²³O in the d5/2–s1/2–d3/2 shell model with pairing and quadrupole forces

²³O is modelled as seven neutrons outside an inert ¹⁶O core, in the finite basis of the orbits 0d5/2, 1s1/2 and 0d3/2 at ε = 0, 0.9 and 5.1 MeV. They interact only through pairing of time-reversed states, with G = 0.8 MeV (so that a J = 0 pair in one orbit gains (j + ½)G), and the force −0.4 MeV·(r₁r₂/b²)² P₂(cos θ₁₂) between distinct nucleons, for oscillator orbitals of length b. Bound the ground-state energy E, the lowest of 119 levels.

Bounds are rounded outwards (lower ones down, upper ones up). Gaps come from the printed numbers.

Diagonal elements of the interaction V, in MeV:
d5/2–d5/2, J = 0, 2, 4: −3.52, −0.11, 0.56
d5/2–s1/2, J = 2, 3: −0.16, 0.80
d5/2–d3/2, J = 1…4: −0.70, −0.08, 0.80, −0.16
s1/2–s1/2, J = 0: −0.80
s1/2–d3/2, J = 1, 2: 0.80, 0.16
d3/2–d3/2, J = 0, 2: −2.58, 0.59
Between J = 0 pairs in d5/2, s1/2, d3/2, V ≈ [−3.52, −2.77, −2.30; −2.77, −0.80, −2.26; −2.30, −2.26, −2.58].

Average over all determinants of (d5/2)⁶ (s1/2)¹. Pair counts times means of the unrounded V are 15·0.064 for d5/2–d5/2 and 6·0.400 for d5/2–s1/2. With Σε = 0.9, this centroid, which E can't exceed, is about 4.26.

H is the sum over 21 pairs of V + (ε₁ + ε₂)/6, whose lowest eigenvalues are at least −6.837 (J = 0), −1.423 (J = 2), −0.211 (J = 2) and 0.140 (J = 4). So E ≥ 21·(−6.837) ≥ −143.58. By Sasaki's bound one pair state holds at most (7 − 1)/2 = 3 pairs, so filling the multiplets gives E ≥ 3·(−6.837) + 15·(−1.423) + 3·(−0.211) ≥ −42.49.

Minimizing ⟨H⟩ over two-body density matrices that obey necessary conditions gives a lower bound. Coupled to good angular momentum, the matrix has 30 entries. D, Q and G require ⟨O†O⟩ ≥ 0 for O = aa, a†a† and a†a, and T1 and T2 require ⟨O†O + OO†⟩ ≥ 0 for a†a†a† and a†a†a, in blocks labelled by the rank of O. Where a row's optimum clearly violates a block not yet imposed, one is named.
conditions | blocks, largest size | E ≥ | gap | violated eigenvalue | time
D | 5, 5 | −143.58 | 1990% | G(1): −4.2 | 9 ms
DQ | 10, 5 | −60.40 | 858% | G(1): −1.5 | 10 ms
DG | 11, 8 | −2.35 | 68% | Q(2): −0.16 | 30 ms
DQG | 16, 8 | −1.62 | 58% | T2(3/2): −0.044 | 30 ms
+T1 | 22, 10 | −1.55 | 57% | T2(3/2): −0.025 | 40 ms
+T2 | 29, 32 | −1.26 | 53% | – | 0.1 s
From above, Hartree–Fock (50 ms) gives 4.19 and diagonalization (119 states, 20 ms) gives 2.67. So −1.26 ≤ E ≤ 2.67 MeV, with the lower bound from the +T2 row, whose own certificate isn't printed. Gaps to that upper bound are shares of 7.35 MeV, the depth of V's lowest eigenvalue.

In the trial state, the DQG certificate's squares make up its gap of 4.29 MeV (G 94%, Q 6%, D under 1%). Of its 6 G blocks, these matter most. Listed, from unrounded values, are the lowest eigenvalue at the DQ optimum, the MeV lost if the block is dropped, its squares' value in the trial state, and the main transitions in its leading square.
block | eigenvalue | loss | value | transitions
(1) | −1.50 | 4.6 | 1.60 | 74% d5/2→d5/2, 20% d3/2→d3/2
(3) | −1.50 | 0.28 | 1.25 | 37% s1/2→d5/2, 19% d5/2→s1/2, 16% d3/2→d5/2
(2) | −1.50 | 0.083 | 1.18 | 46% d3/2→s1/2, 30% d3/2→d5/2, 17% s1/2→d3/2

The orbits' occupations (uncertified), and the number of pairs in the fullest J = 0 state, with I the total spin:
optimum | d5/2 | s1/2 | d3/2 | pairs | ⟨I²⟩
DQ | 4.00 | 1.00 | 2.00 | 10.14 | −77.3
DQG | 4.72 | 1.17 | 1.10 | 1.77 | 0.0
+T1 | 4.86 | 1.16 | 0.98 | 1.72 | 0.0
+T2 | 4.87 | 1.25 | 0.88 | 1.67 | 0.0
Hartree–Fock | 5.99 | 1.00 | 0.01 | 1.00 | 0.8
diagonalization | 5.54 | 1.01 | 0.45 | 1.16 | 0.8
The +T2 optimum is still no state, as an odd number of nucleons has ⟨I²⟩ ≥ 3/4.

The lowest level of each of these spins, with the same H, has these two lower bounds and upper bound:
I | DQG | +T2 | E ≤
1/2 | −1.47 | −1.10 | 2.67
3/2 | −0.78 | −0.26 | 2.92
5/2 | 0.42 | 1.24 | 3.09
7/2 | 2.20 | 3.43 | 7.83
9/2 | 4.62 | 6.36 | 9.22
11/2 | 7.65 | 10.13 | 11.01
13/2 | 11.36 | 15.68 | 15.93
These figures can't order I = 3/2 or 5/2 against I = 1/2. Above the I = 1/2 level, I = 7/2 lies at 0.76 to 8.93, I = 9/2 lies at 3.69 to 10.32 and I = 11/2 lies at 7.46 to 12.11 MeV, and I = 13/2 lies above it too.